The electric field gradient at Be in BeF⁺ from density matrices under an energy cap

BeF⁺ has a bond of 1.32 Å, with z pointing from Be to F. Ĥ is the Coulomb Hamiltonian of 8 electrons (4 more are frozen) in 8 orbitals: 3σ² 4σ² 1π⁴ of Hartree–Fock (RHF) in cc-pVTZ, and the 4 virtual combinations closest to the ANO-RCC-MB space. Its rounded integrals define a finite-basis problem, not the continuum one. Energies are in mEh, with totals counted from E(RHF) = −113.832 Eh. The Fock levels are 3σ −1829 (86% on F), 4σ −961 (97% on F), 1π −898 (93% on F), 5σ −316 (100% on Be), 2π −128 (93% on Be) and 6σ 160 (83% on Be). Percentages are uncertified weights of orbitals on atoms and, below, of vectors in excitations i → a of the RHF determinant (only the largest are listed).

ψ is the lowest of 492 ¹A₁ states (in C₂v), and A is the electric field gradient at Be, Σq(3z² − r²)/r⁵ over all other charges q, about that nucleus (in a.u.). Operators are projected on these states. Enclose ⟨A⟩ in ψ by semidefinite programs over the 352 elements of the one- and two-electron density matrices, given the electron number N, the spin S and an upper bound U on the energy. Bounds are rounded outwards. Widths are taken from the printed bounds; other table entries, intermediate steps and diagnostics use unrounded values.

The one-electron matrix of A has the rounded eigenvalues −0.374, −0.174, −0.097 (×2), −0.061, 0.018, 0.143 (×2), and the nuclei and frozen electrons add 0.898. Filling the unrounded ones from either end with 4 pairs gives A₋ = −0.59 ≤ A ≤ A₊ = 1.39. Shell by shell, RHF gives 0.8982 (nuclei and frozen electrons) − 2×0.1559 (3σ) − 2×0.1929 (4σ) − 4×0.0795 (1π) ≈ −0.117. Every state has ⟨O†O⟩ ≥ 0 for O ~ aa (D), a†a† (Q) and a†a (G), and ⟨O†O + OO†⟩ ≥ 0 for aaa (T1) and a†aa (T2). For O ~ a†a that keep its spin and spatial symmetry, the eigenstate ψ also obeys 8 Brillouin equations ⟨[Ĥ, O]⟩ = 0 (B) and, being the lowest, stability, ⟨[O†, [Ĥ, O]]⟩ ≥ 0 (St). So ⟨A⟩ lies between the extremes of A over all density matrices that pass these tests and have ⟨Ĥ⟩ ≤ U; no gap is needed. With U = −25.40, from full CI, verified dual solutions give these intervals, whose widths are in units of 0.0227, the distance from RHF's −0.1173 to the uncertified true −0.0946:
conditions | largest block | seconds | energy ≥ | ⟨A⟩ | width
D and occupations ≤ 2 | 16 | 0.47 | −2288 | [−0.56, 0.96] | 67
DQ | 16 | 0.55 | −104 | [−0.22, 0.23] | 20
DQG | 24 | 1.5 | −25.76 | [−0.105, −0.083] | 0.97
DQG + B | 24 | 1.4 | −25.76 | [−0.0984, −0.0895] | 0.39
DQG + T1 + T2 | 160 | 35 | −25.440 | [−0.0981, −0.0909] | 0.32
DQG + T1 + T2 + B | 160 | 37 | −25.440 | [−0.0960, −0.0930] | 0.13

B removes 60% of the DQG width. It cannot raise the energy bound, since the relaxed set is closed under orbital rotations. T1 and T2 take the distance from that bound to U from 0.36 to 0.04, for which a square-root law predicts a width of 0.022×√(0.04/0.36) ≈ 0.0073; it is 0.0072. Keeping occupations between 0 and 2, DQG + B gives [−0.103, −0.085] without D, [−0.104, −0.080] without Q and [−0.15, 0.20] without G.

On states of this N and S, with the squares O†O sorted by O's spin, the DQG certificates read, with rounded multipliers, A + 0.105 ⪰ 0.0156(U − Ĥ) + squares, whose mean in ψ includes 66% from singlet G, 12% from triplet Q and 7.5% from triplet G; and −0.083 − A ⪰ 0.0156(U − Ĥ) + squares, whose mean in ψ includes 69% from singlet G, 8.7% from triplet Q and 8.3% from triplet G. DQG's extreme one-electron density matrices (uncertified) differ most in:
element | of A | at the minimum | in ψ | at the maximum
4σ–5σ | 0.083 | −0.005 | 0.021 | 0.049
4σ–6σ | 0.064 | −0.015 | −0.001 | 0.011
1π–2π | 0.062 | 0.035 | 0.047 | 0.060
3σ–5σ | 0.049 | −0.004 | 0.002 | 0.007
The minimum has |⟨[Ĥ, O]⟩| = 21 for the rotation of 4σ into 5σ, and a violated doublet T2 condition, led by a†(2π) a(1π) a(6σ). The maximum has |⟨[Ĥ, O]⟩| = 22 for the rotation of 4σ into 5σ, and a violated doublet T2 condition, led by a†(2π) a(1π) a(6σ).

Looser caps give these intervals, beside the extremes over genuine states under the same cap:
cap U | all ¹A₁ states (uncertified) | DQG | DQG + B | DQG + B + St
none | – | [−0.59, 1.39] | [−0.51, 1.13] | [−0.31, 1.09]
0 (RHF) | [−0.19, −0.002] | [−0.19, 0.00] | [−0.130, −0.048] | [−0.124, −0.048]
−23.4 (CISD) | [−0.121, −0.068] | [−0.123, −0.065] | [−0.105, −0.082] | [−0.105, −0.082]
−25.40 (full CI) | [−0.0962, −0.0929] | [−0.105, −0.083] | [−0.0984, −0.0895] | [−0.0984, −0.0895]

Under the RHF and CISD caps, DQG + B gives a narrower interval than perfect knowledge of which density matrices belong to states would. With no cap, B and St leave 71% of DQG's interval, and B alone 83%. The RHF value, −0.11732, is first excluded by DQG, and DQG + T1 + T2 + B proves that correlation in this space raises ⟨A⟩ by 0.0213 to 0.0244 a.u. ⟨A⟩ is negative, as DQG is the first to prove.